Handy–Bessis bounds for the double well 2x⁶ − 6x⁴

A particle on the whole line has H = p² + V, with V = 2x⁶ − 6x⁴ and ħ = 2m = 1. V has local minima of −8.00 at x ≈ ±1.41; a local maximum of 0 at x = 0. Bound the lowest level, E₀.

Bounds, including derived ones, are rounded outwards (lower ones down, upper ones up). Widths come from the printed numbers.

The lowest state has no node, so μₜ = ∫xᵗψ dx are the moments of a positive measure. For a test function h, (H − E)h = R with
  R = −h″ + (2x⁶ − 6x⁴ − E)h.
At E = E₀, ∫Rψ dx = 0. Taking h = xᵗ for even t gives
  2μₜ₊₆ − 6μₜ₊₄ − Eμₜ − t(t − 1)μₜ₋₂ = 0
With μ₀ = 1, in terms of E, μ₂ and μ₄,
  μ₆ = 0.5E + 3μ₄
  μ₈ = 1 + 1.5E + 0.5Eμ₂ + 9μ₄
  μ₁₀ = 3 + 4.5E + 6μ₂ + 1.5Eμ₂ + 27μ₄ + 0.5Eμ₄
  μ₁₂ = 9 + 13.5E + 0.25E² + 18μ₂ + 4.5Eμ₂ + 96μ₄ + 3Eμ₄
  μ₁₄ = 27 + 55E + 1.5E² + 54μ₂ + 13.5Eμ₂ + 0.25E²μ₂ + 372μ₄ + 13.5Eμ₄

Their Hankel matrix must be positive. For instance,
  μ₂μ₆ − μ₄² = 0.5Eμ₂ + 3μ₂μ₄ − μ₄² ≥ 0
  μ₄μ₈ − μ₆² = −0.25E² + μ₄ − 1.5Eμ₄ + 0.5Eμ₂μ₄ ≥ 0
Where that fails, some h has R > 0, which the integral above forbids at E₀. At E = −3.4,
  h = x¹² − 30x¹⁰ + 320x⁸ − 1300x⁶ + 1400x⁴ + 1350x² + 1154
  h″ = 132x¹⁰ − 2700x⁸ + 17920x⁶ − 39000x⁴ + 16800x² + 2700
  R = 2x¹⁸ − 66x¹⁶ + 820x¹⁴ − 4516.6x¹² + 10366x¹⁰ − 1912x⁸ − 28132x⁶ + 36836x⁴ − 12210x² + 1223.6
R is positive, with minimum 19 at x ≈ ±1.36. As h > 0 too, the local energy E + R/h exceeds E, and E₀ > −3.4 (Barta).
At E = −1.5,
  h = x¹⁰ − 12x⁸ + 45x⁶ − 37x⁴ − 45x² − 50
  h″ = 90x⁸ − 672x⁶ + 1350x⁴ − 444x² − 90
  R = 2x¹⁶ − 30x¹⁴ + 162x¹² − 342.5x¹⁰ + 24x⁸ + 909.5x⁶ − 1105.5x⁴ + 376.5x² + 15
R is positive, with minimum 7.3 at x ≈ ±0.933. Here h changes sign at x ≈ ±1.92. Kept only where h < 0, so that hR < 0, the test function is a trial state of energy below E, so E₀ < −1.5.
The table has the best bounds found as more moments are used, each with an exactly checked h. Diagonalization guides the search for E. The interval's width is relative to the first excitation energy, E₁ − E₀ ≈ 0.326.

moments up to | largest parity block | E₀ | width | seconds
x⁶ | 2 | ≥ −8.02 | — | 0.02
x⁸ | 3 | ≥ −8.02 | — | 0.02
x¹⁰ | 3 | ≥ −7.76 | — | 0.02
x¹² | 4 | [−4.74, 0.78] | 17 | 0.02
x¹⁴ | 4 | [−3.95, −0.11] | 12 | 0.02
x¹⁶ | 5 | [−3.95, −1.81] | 6.6 | 0.02
x²⁰ | 6 | [−2.64, −1.81] | 2.5 | 0.03
x²⁴ | 7 | [−2.59, −2.37] | 0.67 | 0.04
x²⁸ | 8 | [−2.470, −2.432] | 0.12 | 0.04
x³² | 9 | [−2.4544, −2.447] | 0.023 | 0.05
x⁴⁰ | 11 | [−2.45230, −2.45190] | 0.0012 | 0.07

Any positive factor may multiply both the measure and the test function, which changes the recursion. With moments up to x²⁴, and factors scaled to the diagonalized state's size:

factor | E₀ | width
exp(−0.08x²) | [−2.60, −2.40] | 0.61
exp(−0.2x²) | [−2.59, −2.422] | 0.52
exp(−0.5x²) | [−2.499, −2.39] | 0.33
exp(−0.02x⁴) | [−2.56, −2.419] | 0.43
exp(−0.05x⁴) | [−2.51, −2.441] | 0.21
exp(−0.13x⁴) | [−2.4551, −2.444] | 0.034

With the factor exp(−0.13x⁴),
  R = −h″ + 1.04x³h′ + (1.7296x⁶ − 6x⁴ + 1.56x² − E)h
  1.7296μₜ₊₆ − 6μₜ₊₄ + 0.52(2t + 3)μₜ₊₂ − Eμₜ − t(t − 1)μₜ₋₂ = 0
At E = −2.46,
  h = x¹⁶ − 19.5x¹⁴ + 135x¹² − 354x¹⁰ + 180x⁸ − 500x⁶ + 2017x⁴ + 5830x² + 4805
  h′ = 16x¹⁵ − 273x¹³ + 1620x¹¹ − 3540x⁹ + 1440x⁷ − 3000x⁵ + 8068x³ + 11660x
  h″ = 240x¹⁴ − 3549x¹² + 17820x¹⁰ − 31860x⁸ + 10080x⁶ − 15000x⁴ + 24204x² + 11660
  R = 1.7296x²² − 39.7272x²⁰ + 368.696x¹⁸ − 1734.1584x¹⁶ + 4042.758x¹⁴ − 2297.54x¹² − 10423.8368x¹⁰ + 26384.368x⁸ − 26442.032x⁶ + 12353.02x⁴ − 2366.4x² + 160.3
R is positive, with minimum 5.6 at x ≈ ±0.409. Also h > 0, so E₀ > −2.46.
At E = −2.43,
  h = x¹⁴ − 9x¹² + 5x¹⁰ + 114x⁸ − 43x⁶ − 407x⁴ − 1493x² − 1204
  h′ = 14x¹³ − 108x¹¹ + 50x⁹ + 912x⁷ − 258x⁵ − 1628x³ − 2986x
  h″ = 182x¹² − 1188x¹⁰ + 450x⁸ + 6384x⁶ − 1290x⁴ − 4884x² − 2986
  R = 1.7296x²⁰ − 21.5664x¹⁸ + 78.768x¹⁶ + 43.2444x¹⁴ − 902.4428x¹² + 1880.5228x¹⁰ − 648.6728x⁸ − 1940.9684x⁶ + 2090.47x⁴ − 622.23x² + 60.28
R is positive, with minimum 1.7 at x ≈ ±1.12. Here h changes sign at x ≈ ±2.23, so E₀ < −2.43.

moments up to | E₀ with this factor | width | seconds
x⁶ | ≥ −7.23 | — | 0.02
x⁸ | [−4.50, 0.50] | 15 | 0.02
x¹⁰ | [−4.50, −0.63] | 12 | 0.02
x¹² | [−4.46, −1.80] | 8.2 | 0.02
x¹⁴ | [−2.88, −1.80] | 3.3 | 0.02
x¹⁶ | [−2.56, −2.01] | 1.7 | 0.03
x²⁰ | [−2.52, −2.433] | 0.27 | 0.03
x²⁴ | [−2.4551, −2.444] | 0.034 | 0.04
x²⁸ | [−2.4530, −2.45181] | 0.0037 | 0.05
x³² | [−2.452224, −2.45211] | 3.5×10⁻⁴ | 0.06
x⁴⁰ | [−2.4521830, −2.45218182] | 3.6×10⁻⁶ | 0.08

E₀ is concave in the coefficient of x⁶ in V, with slope ⟨x⁶⟩. The same method gives E₀ ≥ −2.5033336 at 1.99 and E₀ ≥ −2.4021326 at 2.01. The chords to E₀ ≤ −2.45218182 at 2 put ⟨x⁶⟩ in [5.00, 5.12], and diagonalization gives 5.06.

Let E* be the lowest level for odd states. With test functions x exp(−0.13x⁴) h,
  R = −h″ + (1.04x³ − 2x⁻¹)h′ + (1.7296x⁶ − 6x⁴ + 2.6x² − E)h
  1.7296μₜ₊₆ − 6μₜ₊₄ + 0.52(2t + 5)μₜ₊₂ − Eμₜ − t(t + 1)μₜ₋₂ = 0
  μ₆ = (625E − 1625μ₂ + 3750μ₄)/1081
  μ₈ = (4053750 + 2343750E − 6093750μ₂ + 675625Eμ₂ + 10900575μ₄)/1168561
At E = −2.3,
  h = x⁸ − 8.3x⁶ + 15x⁴ + 6.5x² + 40
  h′ = 8x⁷ − 49.8x⁵ + 60x³ + 13x
  h″ = 56x⁶ − 249x⁴ + 180x² + 13
  R = 1.7296x¹⁴ − 20.35568x¹² + 86.664x¹⁰ − 149.8296x⁸ + 40.494x⁶ + 173.52x⁴ − 181.05x² + 53
R is positive, with minimum 1.5 at x ≈ ±0.832. Also h > 0, so E* > −2.3.
At E = −2.1,
  h = x¹² − 12.2x¹⁰ + 40x⁸ + 13x⁶ − 85x⁴ − 269x² − 728
  h′ = 12x¹¹ − 122x⁹ + 320x⁷ + 78x⁵ − 340x³ − 538x
  h″ = 132x¹⁰ − 1098x⁸ + 2240x⁶ + 390x⁴ − 1020x² − 538
  R = 1.7296x¹⁸ − 27.10112x¹⁶ + 157.464x¹⁴ − 374.0152x¹² + 30.164x¹⁰ + 1585.6576x⁸ − 3072.4488x⁶ + 2384.58x⁴ − 757.7x² + 85.2
R is positive, with minimum 0.36 at x ≈ ±1.17. Here h changes sign at x ≈ ±2.27, so E* < −2.1.
Moments up to x⁴⁰ put E* in [−2.1257891, −2.12578794], and E* − E₀ in [0.32639272, 0.32639506].